Certified bond orders and spin correlations of an acyclic C₁₂H₁₄ hydrocarbon in the Hubbard model

The molecule is C₁₂H₁₄, with the SMILES C=CC=CC(=C)C(=C)C=CC=C. Its 12 carbons, numbered in that order, have one π orbital each, and the 11 bonds are 1–2–3–4–5–6, 7–8, 9–10–11–12, 5–7 and 7–9. The Hamiltonian is H = −t Σ hᵢⱼ + U Σ nᵢ↑nᵢ↓, where hᵢⱼ = Σσ (c†ᵢσ cⱼσ + h.c.) hops along a bond. Here t = 1 and U = 1, so energies are in units of t.

Consider the lowest state of this finite lattice model with 12 π electrons and total spin S = Sᶻ = 0, or the equal mixture if there are several. We bound its expectation values of 12 local operators X, such as h₁₂, n₆↑n₆↓ and S₁·S₂. A bond's order is ⟨hᵢⱼ⟩/2.

Bounds are rounded outwards (lower ones down, upper ones up). Ratios and percentages come from the printed numbers.

The Hückel levels are ±2.139, ±1.705, ±1.460, ±1, ±0.490 and ±0.383, so 12 free electrons close a shell below a gap of 0.766. Atom by atom, the frontier orbitals are (0.32, 0.12, −0.27, −0.22, 0.18, 0.48, −0.18, −0.48, 0.22, 0.27, −0.12, −0.32) at −0.383 and (0.32, −0.12, −0.27, 0.22, 0.18, −0.48, 0.18, −0.48, 0.22, −0.27, −0.12, 0.32) at 0.383. A Lanczos vector of spin 0 over 853,776 determinants shows that the lowest singlet has ⟨H⟩ ≤ −11.6299, against −11.3540 for the best determinant found, a correlation energy of 0.2759. So that singlet's ⟨X⟩ lies between the least and greatest values over all moments that obey its ceiling on ⟨H⟩, make ⟨A†B⟩ a positive semidefinite matrix, and have ⟨A†Z⟩ = 0 for Z = Σnᵢ − 12 and the total Sᶻ and S⁺. They are also invariant under spin rotations, particle–hole conjugation and the symmetry (1↔12, 2↔11, 3↔10, 4↔9, 5↔7, 6↔8). A and B run over 1, cᵢσ, nᵢ, nᵢ↑nᵢ↓, cᵢ↑cᵢ↓ and the spins Sᵢ and the families below, together with adjoints, spin-rotated images and i ↔ j.

level | added | moments | ⟨H⟩ ≥ | room under the ceiling | room/correlation energy | seconds for all X
1 | nᵢ↓cᵢ↑ on the 12 atoms | 222 | −11.7926 | 0.1627 | 59% | 3.0
2 | Sᶻᵢcⱼ↑ + S⁻ᵢcⱼ↓ on the 11 bonds; Sᶻᵢcₖ↑ + S⁻ᵢcₖ↓ on the 12 pairs i, k two bonds apart | 684 | −11.6589 | 0.0290 | 11% | 17
3 | c†ⱼ↓cᵢ↑cᵢ↓ on the 11 bonds; c†ᵢσ cⱼσ′ and cᵢσ cⱼσ′ on the 11 bonds; nᵢcⱼ↑ on the 11 bonds | 1625 | −11.6424 | 0.0125 | 4.5% | 120
4 | stationarity conditions, ⟨[H, A†B]⟩ = 0, true of any eigenstate, for A and B of the form cᵢ↑ or nᵢ↓cᵢ↑ | 1625 | −11.6393 | 0.0094 | 3.4% | 100

Each end of each interval on ⟨X⟩ has its own verified certificate.

X | free electrons | level 1 | level 2 | level 3 | level 4 | symmetry-averaged trial state
h₁₂ | 1.747 | [1.35, 1.87] | [1.58, 1.79] | [1.6328, 1.7636] | [1.6899, 1.7161] | 1.7079
h₂₃ | 0.960 | [0.62, 1.33] | [0.79, 1.10] | [0.845, 1.045] | [0.927, 0.959] | 0.941
h₃₄ | 1.592 | [1.17, 1.75] | [1.44, 1.66] | [1.485, 1.627] | [1.540, 1.579] | 1.565
h₄₅ | 0.895 | [0.55, 1.26] | [0.74, 1.04] | [0.788, 0.984] | [0.860, 0.905] | 0.880
h₅₆ | 1.619 | [1.17, 1.79] | [1.42, 1.68] | [1.484, 1.647] | [1.551, 1.598] | 1.583
h₅₇ | 0.731 | [0.26, 1.19] | [0.54, 0.94] | [0.6099, 0.8658] | [0.7048, 0.7589] | 0.7274
h₁₂ − h₅₇ | 1.016 | [0.40, 1.45] | [0.73, 1.18] | [0.8203, 1.1065] | [0.9439, 1.0024] | 0.9805
n₅↑n₅↓ | 0.250 | [0.141, 0.291] | [0.190, 0.240] | [0.1996, 0.2320] | [0.2134, 0.2202] | 0.2169
n₆↑n₆↓ | 0.250 | [0.071, 0.264] | [0.146, 0.218] | [0.1616, 0.2085] | [0.1790, 0.1965] | 0.1904
S₁·S₂ | −0.286 | [−0.58, 0.58] | [−0.408, −0.304] | [−0.3897, −0.3223] | [−0.3618, −0.3520] | −0.3573
S₁·S₃ | 0.000 | [−0.57, 0.57] | [−0.016, 0.056] | [0.0022, 0.0466] | [0.0113, 0.0364] | 0.0241
S₅·S₇ | −0.050 | [−0.54, 0.54] | [−0.123, −0.006] | [−0.100, −0.026] | [−0.084, −0.039] | −0.059

Level 1 proves that bond 1–2 has a higher order than 5–7. Level 2 proves that the interaction lowers ⟨n₆↑n₆↓⟩, that the interaction lowers ⟨S₁·S₂⟩ and that the interaction lowers ⟨n₅↑n₅↓⟩. Level 3 proves that the spins on atoms 1 and 3 are ferromagnetically correlated. Subtracting level 4's intervals of h₁₂ and h₅₇ would give [0.9310, 1.0113], 1.37 times as wide as bounding the difference itself. Stationarity narrows the intervals by 39% for S₅·S₇ up to 85% for S₁·S₂.

A worse trial state raises the ceiling. At level 3 the interval for h₅₇ then grows like this:

ceiling raised by | room | interval | width/√room
0 | 0.0125 | [0.6099, 0.8658] | 2.3
0.01 | 0.0225 | [0.5649, 0.9085] | 2.3
0.04 | 0.0525 | [0.4711, 0.9955] | 2.3
0.2 | 0.2125 | [0.1914, 1.2382] | 2.3

From the first row to the third, the width goes as the room to the power 0.50, near the ½ expected if the least energy at fixed ⟨X⟩ is quadratic in ⟨X⟩.